A moment bootstrap for the Hubbard model with exchange on the square lattice at n = 1

Spin-½ electrons move on an infinite two-dimensional lattice. The bond vectors, in the lattice basis, are (1,0), (0,1). Each site has four bonds.

  H = Σ_bonds [−t T_ij + J S_i·S_j] + Σ_sites (U/2) q_i²,

with T_ij = Σ_σ (c†_iσ c_jσ + h.c.), q_i = n_i − 1 and S_i the spin at i. Here t = 1, J = 0.5 and U = 4. There is n = 1 electron per site, and e is the ground-state energy per site. Which families of operators raise the lower bound on e most?

Bounds on e are rounded outwards (lower ones down, upper ones up). Gaps and percentages come from the rounded bounds.

For any operators O_a, the matrix ⟨O_a† O_b⟩ is positive semidefinite. The expectation values (moments) of a ground state averaged over the symmetries of H, particle–hole included, obey this. So the least energy of all symmetric moments that do, and that have the given density, is a lower bound, which a sum of squares certifies. Sites are named by position, so 10 is the site at (1,0). The equation of motion
  [c↑(11), H] = −[c↑(01) + c↑(10) + c↑(12) + c↑(21)] + 4(n↓(11) − ½) c↑(11) + 0.25([S(01) + S(10) + S(12) + S(21)]·σ c(11))↑
suggests which O to try, with σ the Pauli matrices.

Positive density matrices on single bonds, kept throughout, give e ≥ −3.6048. At that optimum the amplitudes g = ⟨c†_i↑ c_j↑⟩ around a site have Σg² = 4 × 0.4728² ≈ 0.894, above Pauli's limit ⟨n↑⟩(1 − ⟨n↑⟩) = 0.500 × 0.500 ≈ 0.250. Operators are taken from windows: those of radius 0 to 2, counted in bonds, around the sites 00 01 02 10 11 hold 5, 14 and 27 sites. Taking as O every c_i and c†_i in the largest window gives −2.3256. That optimum has Σg² = 4 × 0.2134² ≈ 0.182. The site is empty, spin up, spin down or doubly occupied with probabilities 0.024, 0.476, 0.476 and 0.024, for which Cauchy–Schwarz allows 0.476(√0.024 + √0.024)² ≈ 0.046, so no state has these moments. Adding b_iσ = (2n_i,−σ − 1)c_iσ gives −1.6551. With windows of radius 0, 1 and 2 this bound is −1.9839, −1.6794 and −1.6551.

Upper bounds come from trial states. Uncorrelated sites, filled at random so as to minimize just the on-site terms, have energy 0. A Hartree–Fock state in a doubled cell (local spins up to 0.38, hardly any net spin) gives e ≤ −0.9658. Separate strips holding 7/8 of the bonds, in matrix-product states of bond dimension 120, give e ≤ −0.9615. A gap is the distance from a lower bound to −0.9658, relative to the energy 0.9658 gained over the uncorrelated sites.

Each round now tries every remaining family and keeps the best. One-site operators fill the window of radius 2, and the others that of radius 1, which has 19 bonds. Here a pair i, j is a bond; a triple i, j, k is any three connected sites; l is two bonds from i. Adjoints and all spin components are included. The 4-site ρ is the density matrix of the sites 00 01 10 11. Trials above a size limit were skipped. Each entry is the rise of the rounded lower bound, in percent of the distance 0.6893 from −1.6551 to the upper bound, and 0 stands for anything under 0.05.
family | new moments at first | round 1 | round 2 | round 3 | round 4
{n_i, n_i², S_i, c†_i c_j} | 139 | 22.9 | 0 | 0 | 0
{c_i c_i, c_i c_j} | 53 | 0 | 0 | 0 | 0
q_i c_j | 67 | 5.6 | 0.1 | 0.2 | 0.6
S_i c_j | 92 | 64.7 | kept | kept | kept
c†_i c_j c_j | 67 | 0.8 | 0 | 0.1 | 0.1
q_i q_j | 20 | 0 | 0 | 0 | 0
q_i b_j | 67 | 5.8 | 0 | 0.1 | 0.1
q_i q_j c_k | 518 | 0 | 0 | not tried | not tried
q_i c_l | 145 | 0.8 | 0.2 | 0.2 | kept
S_i c_l | 221 | 6.2 | 6.5 | kept | kept
S_i S_l | 113 | 0 | 0 | 0 | 0
4-site ρ | 96 | 31.8 | 1.5 | 0 | 0
Most of what 4-site ρ offered in round 1 is also supplied by S_i c_j. Most of what {n_i, n_i², S_i, c†_i c_j} offered in round 1 is also supplied by S_i c_j.

In the ladder each row adds to those above it. The last columns are some uncertified means at one optimum. Sums and limits use their unrounded values.
added | moments | largest matrix | seconds for this solve alone | lower bound | gap | q_i² | T_ij | S_i·S_j | Σg² | its Cauchy–Schwarz limit
bonds only | 7 | 4 | <0.1 | −3.6048 | 273% | 0.337 | 1.891 | −0.497 | 0.894 | 0.224
c_i | 15 | 27 | <0.1 | −2.3256 | 141% | 0.048 | 0.854 | −0.714 | 0.182 | 0.046
b_i | 32 | 54 | <0.1 | −1.6551 | 71% | 0.164 | 0.678 | −0.627 | 0.115 | 0.137
S_i c_j | 124 | 92 | 0.1 | −1.2088 | 25% | 0.196 | 0.669 | −0.263 | 0.112 | 0.158
S_i c_l | 452 | 148 | 1 | −1.1642 | 21% | 0.203 | 0.668 | −0.233 | 0.112 | 0.162
q_i c_l | 794 | 204 | 3 | −1.1625 | 20% | 0.202 | 0.666 | −0.233 | 0.111 | 0.161
q_i c_j | 991 | 242 | 5 | −1.1586 | 20% | 0.201 | 0.663 | −0.235 | 0.110 | 0.161
A spin with four neighbours has Σ_j S_i·S_j ≥ −1.5. In the row 'b_i', a site holds a spin with probability 0.836, which allows −1.254, yet the sum is −2.508. The later rows respect this to 0.01.

From the bound −1.1586 after round 4, leaving out S_i c_j costs 0.4273; c_i costs 0.2144; b_i costs 0.1415; S_i c_l costs 0.0467; q_i c_l costs 0.0043; q_i c_j costs 0.0039.

The gap 0.1928 of the best bound splits among the terms of H by the difference of their uncertified means:
term | coefficient per site | mean in the bound | in the best trial state | part of the gap
q_i² | 2 | 0.2011 | 0.2160 | 0.030
T_ij | −2 | 0.6628 | 0.6105 | 0.105
S_i·S_j | 1 | −0.2352 | −0.1769 | 0.058

Result: −1.1586 ≤ e ≤ −0.9658, a gap of 20%.